OHe⁹⁺ at a bond length of 0.25: a two-sided bound from Temple's inequality, and the terms that raise the lower bound

An electron moves around two fixed nuclei on the z axis: A, of charge 8, at z = −0.125, and B, of charge 2, at z = 0.125. Its distances are a from A and b from B. E is the ground-state energy. In atomic units, without the constant Coulomb energy between A and B,
  H = −∇²/2 + V, with V = −8/a − 2/b.
The task is to bound E from both sides, without a basis set. Proved bounds are rounded outwards at each step, starting from unrounded values. The window and the final percentages come from the printed energies, and a number after “at most” is rounded up.

The configurations are |a − b| ≤ 0.25 ≤ a + b. Let c = (a² + b² − 0.0625)/(2ab), the cosine of the angle between the directions to A and B. The lowest state is unique and has no nodes, so it is a function of a and b. With Δ = ∇²,
  |∇a|² = 1, |∇b|² = 1, ∇a·∇b = c, Δa = 2/a, Δb = 2/b.

Let E₁ be the next level among states of this form, or the start of their continuum if there is none. On these states (H − E)(H − E₁) ≥ 0, as no level lies between. For a trial state with mean ⟨H⟩ < E₁ and variance σ² = ⟨H²⟩ − ⟨H⟩², that gives
  ⟨H⟩ − σ²/(E₁ − ⟨H⟩) ≤ E ≤ ⟨H⟩ (Temple's inequality).
E₁ may be replaced by a proved lower bound that is still above ⟨H⟩, but not by a variational estimate, which is too high. So first bound E₁ from below.

Give the nuclei shares κ₁ and κ₂ of the kinetic energy, with κ₁ + κ₂ = 1. The two parts are hydrogen-like, with levels −32/(κ₁n²) and −2/(κ₂n²) for n ≥ 1. At the best split, these add up to −(8/n₁ + 2/n₂)²/2. By Weyl's inequality, n₁ = n₂ = 1 bounds the lowest level, and n₁ = 2, n₂ = 1 the second. This proves E₁ ≥ −18.

That argument ignores how much the two nuclei's lowest orbitals overlap. The Birman–Schwinger principle uses it. Let T = (k² − ∇²)/2. The eigenvalues of T⁻¹(1/a) are 1/(kn) for n ≥ 1, and the largest belongs to the Sturmian exp(−ka). So in the inner product ⟨f|T|g⟩,
  kT⁻¹(8/a + 2/b) ≤ 5 + (8Π₁ + 2Π₂)/2,
where Π₁ and Π₂ project on the two nuclei's Sturmians. Their overlap is O = (1 + w) exp(−w), with w = 0.25k, so the second largest eigenvalue of 8Π₁ + 2Π₂ is Λ = 5 − √(9 + 16O²). At most one level lies below −k²/2 if 5 + Λ/2 ≤ k. Iterate, working from unrounded values and rounding k up:
  k | O | Λ | 5 + Λ/2
  6 | 0.5578 | 1.2612 | 5.6306
  5.64 | 0.5884 | 1.1870 | 5.5935
  5.6 | 0.5918 | 1.1784 | 5.5892
  5.59 | 0.5927 | 1.1763 | 5.5882
The condition holds at k = 5.59, which proves E₁ ≥ −15.7.

The better of these is E₁ ≥ −15.7. Now take ψ = P exp(−S). For any function g,
  H(g exp(−S)) = (Wg + ∇S·∇g − Δg/2) exp(−S), with W = V + ΔS/2 − |∇S|²/2.
The variance is the mean square of Hψ/ψ − ⟨H⟩, the deviation of the local energy. Each round shows how much of it lies in a few regions, but chooses its term by scanning a fixed list of 15 terms for P and 3 for S, with S limited to three terms in all. A constant in a denominator is tried at two values, and the better is used. Terms are ranked by the lower bound that they give. The best term, one of the next four, the one with the lowest ⟨H⟩ and a few drawn at random are shortlisted and optimized more thoroughly, and the best of them is kept. A large variational calculation, which is no part of the proof, is done first to set the regions and the constants, to measure gains and to judge when to stop.
The tables below are only computed. Those of the shortlists use unrounded values, and leave out near-ties with the best. For each state that is kept, P is optimized again after S is rounded, and ⟨H⟩ and σ² are enclosed by quadrature with rigorous error bounds.

Start with S = 7.95a + 0.6b and P = 1. The local energy is
  W = −0.05/a − 1.4/b − 31.78125 − 4.77c,
so its mean and variance follow from those of its terms, which are shown rounded:
  term | mean | covariances with the terms so far
  1/a | 8.20566 | 65.966
  1/b | 3.98744 | 0.508, 5.6191
  c | 0.426093 | −1.1388, −0.6466, 0.24145
Then ⟨H⟩ ≈ −39.8064 and σ² ≤ 7.57. Temple's correction is at most 7.57/24.1 ≤ 0.315, which proves −40.122 ≤ E ≤ −39.806.

Round 1. Of four regions, which may overlap, those with the most variance are:
  region | probability | share of σ² | mean deviation there
  b < 0.1 | 2% | 74% | −12
  a > 0.3 | 13% | 8% | −0.2
  c < −0.5 | 7% | 24% | 1.4
With S = αa + βb, some shortlisted terms for P have these values of ∇S·∇g − Δg/2:
  g = a(a − b)²: 2a²/b − 9a − b²/a + 6b + 4ac − 2bc + 3αa² − 4αab + αb² − 2βa² + 2βab − 2αa²c + 2αabc + 3βa²c − 4βabc + βb²c
  g = b: −1/b + β + αc
  g = (a − b)²: −2(a − b)/a + 2(a − b)/b + 2(c − 1) + 2α(1 − c)(a − b) + 2β(a − b)(c − 1)
  g = (a − b)⁶: −6(a − b)⁵/a + 6(a − b)⁵/b + 30(a − b)⁴(c − 1) + 6α(1 − c)(a − b)⁵ + 6β(a − b)⁵(c − 1)
With all the parameters optimized again for each shortlisted term:
  term | its coefficient | ⟨H⟩ | σ² | lower bound
  a(a − b)² in P | 3.5 | −39.80427 | 6.51 | −40.074
  b in P | no gain (meaning under about 1% of what is left to gain)
  (a − b)² in P | 1.3 | −39.86168 | 0.877 | −39.8980
  (a − b)² in S | −1.2 | −39.86146 | 0.960 | −39.9012
  (a − b)⁶ in P | 54 | −39.83264 | 5.66 | −40.067
Keep (a − b)² in P. Rounded, S = 7.44a + 1.06b and P = 1 + 1.3(a − b)².
Then ⟨H⟩ ≈ −39.86117 and σ² ≤ 0.905. Temple's correction is at most 0.905/24.1 ≤ 0.0376, which proves −39.8988 ≤ E ≤ −39.8611.

Round 2. Of four regions, which may overlap, those with the most variance are:
  region | probability | share of σ² | mean deviation there
  b < 0.1 | 2% | 35% | 0.2
  a > 0.3 | 14% | 17% | 0.8
  c < −0.5 | 7% | 21% | 0.7
With S = αa + βb, some shortlisted terms for P have these values of ∇S·∇g − Δg/2:
  g = 1/(0.2 + b)³: 3/(b(0.2 + b)⁴) − 3β/(0.2 + b)⁴ − 3αc/(0.2 + b)⁴ − 6/(0.2 + b)⁵
  g = 1/(1 + a + b): 1/(a(1 + a + b)²) + 1/(b(1 + a + b)²) − α(1 + c)/(1 + a + b)² − β(1 + c)/(1 + a + b)² − 2(1 + c)/(1 + a + b)³
  g = b(a − b)²: −a²/b + 6a + 2b²/a − 9b − 2ac + 4bc + 2αab − 2αb² + βa² − 4βab + 3βb² + αa²c − 4αabc + 3αb²c + 2βabc − 2βb²c
  g = (a − b)³: −3(a − b)²/a + 3(a − b)²/b + 6(a − b)(c − 1) + 3α(1 − c)(a − b)² + 3β(a − b)²(c − 1)
With all the parameters optimized again for each shortlisted term:
  term | its coefficient | ⟨H⟩ | σ² | lower bound
  1/(0.2 + b)³ in P | 0.00034 | −39.86016 | 0.770 | −39.8920
  1/(1 + a + b) in P | −0.31 | −39.86620 | 0.639 | −39.8926
  b(a − b)² in P | −2.2 | −39.86059 | 0.513 | −39.8818
  (a − b)³ in P | 1.4 | −39.86442 | 0.307 | −39.8771
Keep (a − b)³ in P, although 1/(1 + a + b) in P gives a lower ⟨H⟩. Rounded, S = 7.52a + 0.97b and P = 1 + 1.58(a − b)² + 1.4(a − b)³.
Then ⟨H⟩ ≈ −39.86399 and σ² ≤ 0.319. Temple's correction is at most 0.319/24.1 ≤ 0.0133, which proves −39.8773 ≤ E ≤ −39.8639.

Round 3. Of four regions, which may overlap, those with the most variance are:
  region | probability | share of σ² | mean deviation there
  a < 0.06 | 7% | 11% | −0.07
  b < 0.1 | 2% | 10% | 0.3
  a > 0.3 | 14% | 40% | 0.82
With S = αa + βb, some shortlisted terms for P have these values of ∇S·∇g − Δg/2:
  g = 1/(0.5 + b): 1/(b(0.5 + b)²) − β/(0.5 + b)² − αc/(0.5 + b)² − 1/(0.5 + b)³
  g = b²: −3 + 2βb + 2αbc
  g = ab: −a/b − b/a − c + αb + βa + αac + βbc
With all the parameters optimized again for each shortlisted term:
  term | its coefficient | ⟨H⟩ | σ² | lower bound
  1/(0.5 + b) in P | −0.089 | −39.866203 | 0.221 | −39.87533
  1/(1 + a + b) in P | −0.29 | −39.869945 | 0.0593 | −39.87240
  b² in P | −0.38 | −39.866836 | 0.185 | −39.87448
  ab in P | −0.50 | −39.869068 | 0.101 | −39.87326
  b(a − b)² in P | no gain
Keep 1/(1 + a + b) in P. Rounded, S = 7.73a + 1.2b and P = 1 + 1.2(a − b)² + 1.04(a − b)³ − 0.3/(1 + a + b).
Then ⟨H⟩ ≈ −39.869850 and σ² ≤ 0.0627. Temple's correction is at most 0.0627/24.1 ≤ 0.00261, which proves −39.87247 ≤ E ≤ −39.86985.

Round 4. Of four regions, which may overlap, those with the most variance are:
  region | probability | share of σ² | mean deviation there
  a < 0.06 | 7% | 11% | 0.02
  b < 0.1 | 2% | 49% | 0.6
  c < −0.5 | 7% | 30% | −0.05
With all the parameters optimized again for each shortlisted term:
  term | its coefficient | ⟨H⟩ | σ² | lower bound
  a(a − b)² in P | 0.20 | −39.8699894 | 0.0571 | −39.87235
  (a − b)³ in S | no gain
  1/(0.2 + b)³ in P | 0.000069 | −39.8699753 | 0.0513 | −39.87210
  (a − b)⁴ in S | −1.7 | −39.8700711 | 0.00901 | −39.870444
  (a − b)² in S | −1.2 | −39.8700880 | 0.0194 | −39.870891
Keep (a − b)⁴ in S, although (a − b)² in S gives a lower ⟨H⟩. Rounded, S = 7.756a + 1.17b − 1.7(a − b)⁴ and P = 1 + 1.11(a − b)² + 1.3(a − b)³ − 0.298/(1 + a + b).
Then ⟨H⟩ ≈ −39.8700718 and σ² ≤ 0.00921. Temple's correction is at most 0.00921/24.1 ≤ 3.83×10⁻⁴, which proves −39.870455 ≤ E ≤ −39.870071.

Round 5. Of four regions, which may overlap, those with the most variance are:
  region | probability | share of σ² | mean deviation there
  a < 0.06 | 7% | 20% | −0.05
  a > 0.3 | 13% | 17% | −0.02
  c < −0.5 | 7% | 17% | −0.05
With S = αa + βb + γ(a − b)⁴, some shortlisted terms for P have these values of ∇S·∇g − Δg/2:
  g = 1/(0.2 + a + b): 1/(a(0.2 + a + b)²) + 1/(b(0.2 + a + b)²) − α(1 + c)/(0.2 + a + b)² − β(1 + c)/(0.2 + a + b)² − 2(1 + c)/(0.2 + a + b)³
  g = a²: −3 + 2αa + 8γa(1 − c)(a − b)³ + 2βac
  g = b: −1/b + β + 4γ(a − b)³(c − 1) + αc
With all the parameters optimized again for each shortlisted term:
  term | its coefficient | ⟨H⟩ | σ² | lower bound
  1/(0.2 + a + b) in P | −0.014 | −39.8700864 | 0.00623 | −39.870344
  a(a − b)² in P | 0.38 | −39.8701186 | 0.00378 | −39.870275
  (a − b)²/(a + b) in P | −0.016 | −39.8701348 | 0.00312 | −39.870264
  a² in P | −0.070 | −39.8700136 | 0.00883 | −39.870379
  b in P | −0.27 | −39.8700914 | 0.00497 | −39.870297
Keep (a − b)²/(a + b) in P. Rounded, S = 7.748a + 1.155b − 1.8(a − b)⁴ and P = 1 + 1.19(a − b)² + 1.35(a − b)³ − 0.277/(1 + a + b) − 0.016(a − b)²/(a + b).
Then ⟨H⟩ ≈ −39.8701349 and σ² ≤ 0.00313. Temple's correction is at most 0.00313/24.1 ≤ 1.30×10⁻⁴, which proves −39.870265 ≤ E ≤ −39.870134.

Round 6. Of four regions, which may overlap, those with the most variance are:
  region | probability | share of σ² | mean deviation there
  a < 0.06 | 7% | 17% | within ±0.0005
  b < 0.1 | 2% | 30% | 0.05
  c < −0.5 | 7% | 29% | 0.02
With S = αa + βb + γ(a − b)⁴, some shortlisted terms for P have these values of ∇S·∇g − Δg/2:
  g = (a − b)⁶: −6(a − b)⁵/a + 6(a − b)⁵/b + 30(a − b)⁴(c − 1) + 6α(1 − c)(a − b)⁵ + 6β(a − b)⁵(c − 1) + 48γ(1 − c)(a − b)⁸
  g = a: −1/a + α + 4γ(1 − c)(a − b)³ + βc
With all the parameters optimized again for each shortlisted term:
  term | its coefficient | ⟨H⟩ | σ² | lower bound
  (a − b)⁶ in P | −5.4 | −39.8701353 | 0.00217 | −39.870225
  a(a − b)² in P | 0.16 | −39.8701346 | 0.00297 | −39.870258
  a in P | −0.11 | −39.8701347 | 0.00295 | −39.870257
Keep (a − b)⁶ in P. Rounded, S = 7.75a + 1.156b − 2.5(a − b)⁴ and P = 1 + 1.163(a − b)² + 1.35(a − b)³ − 0.28/(1 + a + b) − 0.014(a − b)²/(a + b) − 5.4(a − b)⁶.
Then ⟨H⟩ ≈ −39.87013395 and σ² ≤ 0.00226. Temple's correction is at most 0.00226/24.1 ≤ 9.38×10⁻⁵, which proves −39.8702278 ≤ E ≤ −39.8701339.
The last table's best bound is within the search's tolerance of the large calculation's E, so stop here.

The best of these bounds are −39.8702278 ≤ E ≤ −39.870134. The window is 9.4×10⁻⁵ wide, at most 2.4×10⁻⁶ of the binding energy below the continuum at 0. The large variational calculation gives E ≈ −39.8701479 and E₁ ≤ −13.3 (computed). So 85% of the window lies below E, and a better bound on E₁ could cut Temple's correction by at most 10%.